Exact dimer ground states of a spin-½ chain with two dimers per cell

Each cell n ∈ ℤ has spins aₙ, bₙ, cₙ and dₙ of length ½ (ħ = 1), in that order. With Tₙ = aₙ + bₙ and Uₙ = cₙ + dₙ,

H = D + λV, D = Σₙ [0.5 Tₙ² + 0.5 Uₙ²], V = Σₙ [bₙ₊₁·Tₙ + bₙ·Uₙ + bₙ₊₁·Uₙ + dₙ₊₁·Uₙ].

Singlets on these dimers have energy 0. Bracket the range −λ₋ ≤ λ ≤ λ₊ in which no state is lower.

Bounds are rounded outwards (lower ones down, upper ones up). Percentages come from the printed bounds.

If C is a spin, or a sum of spins, outside a dimer of total spin T, and has length at most ℓ, then −r T²/2 ≤ C·T ≤ ℓ T²/2, with r = 1 for ℓ = ½ and ℓ + 1 otherwise, the triplet being the worst case. H ≥ 0 as long as each dimer's term in D pays for its terms in λV.

For λ > 0, the terms of V, grouped by dimer, obey bₙ₊₁·Tₙ ≥ −Tₙ²/2 and (bₙ + bₙ₊₁ + dₙ₊₁)·Uₙ ≥ −(5/2) Uₙ²/2, so λ₊ ≥ 2/5. H is also the sum of the translates of

0.16 T₁² + 0.34 T₂² + 0.41 U₁² + 0.09 U₂² + λ[b₂·T₁ + 0.26 b₁·U₁ + 0.74 b₂·U₂ + b₂·U₁ + d₂·U₁],

which on a₁…d₂ first turns negative at |λ| = 0.7754 for total spin 0, 0.6282 for 1, 0.6269 for 2 and 1.3910 for 3 (and no sooner for any other), so λ₊ ≥ 0.626.

Any state with ⟨λV⟩ < 0 wins once |λ| > ⟨D⟩/|⟨V⟩|. Trial states that gained little or nothing are left out. As a product state that repeats every cell, couple a₁ with b₂ to a singlet, so that ⟨a₁·b₂⟩ = −3/4; likewise c₁ with d₂. Per cell this has ⟨D⟩ = 3/2 and ⟨V⟩ = −3/2, so λ₊ ≤ 1. The best state of a finite run, with singlets elsewhere, gives λ₊ ≤ 0.8046 on a₁…d₂ (total spin 1), 0.7615 on a₁…b₃ (1) and 0.7381 on a₁…d₃ (1). Matrix-product states of bond dimension χ give λ₊ ≤ 0.71689/0.97409 ≤ 0.736 (χ = 8), 0.7354/1.0113 ≤ 0.7272 (χ = 16) and 0.62564/0.86491 ≤ 0.7234 (χ = 32). The shares printed above for a₁…d₂ are rounded, so its optimized bound below is higher. Sharing each term among its copies in a cluster, equally or optimally, gives these lower bounds on λ₊:

best cluster tried of each length | equal shares | optimized | short of 0.7234 by | time
a₁…d₂ | 0.478 | 0.628 | 13% | 0.04 s
a₁…a₃ | 0.478 | 0.628 | 13% | 0.06 s
c₁…d₃ | 0.574 | 0.665 | 8.1% | 0.2 s
c₁…a₄ | 0.574 | 0.665 | 8.1% | 0.5 s
a₁…d₃ | 0.5369 | 0.677 | 6.4% | 3 s

So 0.677 ≤ λ₊ ≤ 0.7234. The lower bound comes from the row a₁…d₃, and the upper from the state with χ = 32, by separate certificates that are not printed.

For λ < 0, the terms of −V, grouped by dimer, obey −bₙ₊₁·Tₙ ≥ −(1/2) Tₙ²/2 and −(bₙ + bₙ₊₁ + dₙ₊₁)·Uₙ ≥ −(3/2) Uₙ²/2, so λ₋ ≥ 2/3. H is also the sum of the translates of

0.26 T₁² + 0.24 T₂² + 0.48 U₁² + 0.02 U₂² + λ[b₂·T₁ + 0.76 b₁·U₁ + 0.24 b₂·U₂ + b₂·U₁ + d₂·U₁],

which on a₁…d₂ first turns negative at |λ| = 0.9058 for total spin 1, 0.8503 for 2, 0.8495 for 3 and 1.0000 for 4 (and no sooner for any other), so λ₋ ≥ 0.849.

As a product state that repeats every cell, point a₁, b₁, c₁, d₁ up. Per cell this has ⟨D⟩ = 2 and ⟨V⟩ = 2, so λ₋ ≤ 1. Finite runs give λ₋ ≤ 0.9954 on a₁…d₃ (total spin 2). Matrix-product states give λ₋ ≤ 1.7961/1.8485 ≤ 0.9717 (χ = 1), 1.2897/1.4770 ≤ 0.8732 (χ = 4) and 1.2402/1.4342 ≤ 0.8648 (χ = 8). The shares printed above for a₁…d₂ are rounded, so its optimized bound below is higher. Clusters give these lower bounds on λ₋:

best cluster tried of each length | equal shares | optimized | short of 0.8648 by | time
a₁…d₂ | 0.678 | 0.850 | 1.7% | 0.05 s
a₁…a₃ | 0.678 | 0.850 | 1.7% | 0.08 s
a₁…b₃ | 0.761 | 0.853 | 1.4% | 0.2 s
a₁…c₃ | 0.761 | 0.853 | 1.4% | 0.6 s
a₁…d₃ | 0.742 | 0.8575 | 0.84% | 4 s

So 0.8575 ≤ λ₋ ≤ 0.8648. The lower bound comes from the row a₁…d₃, and the upper from the state with χ = 8, by separate certificates that are not printed.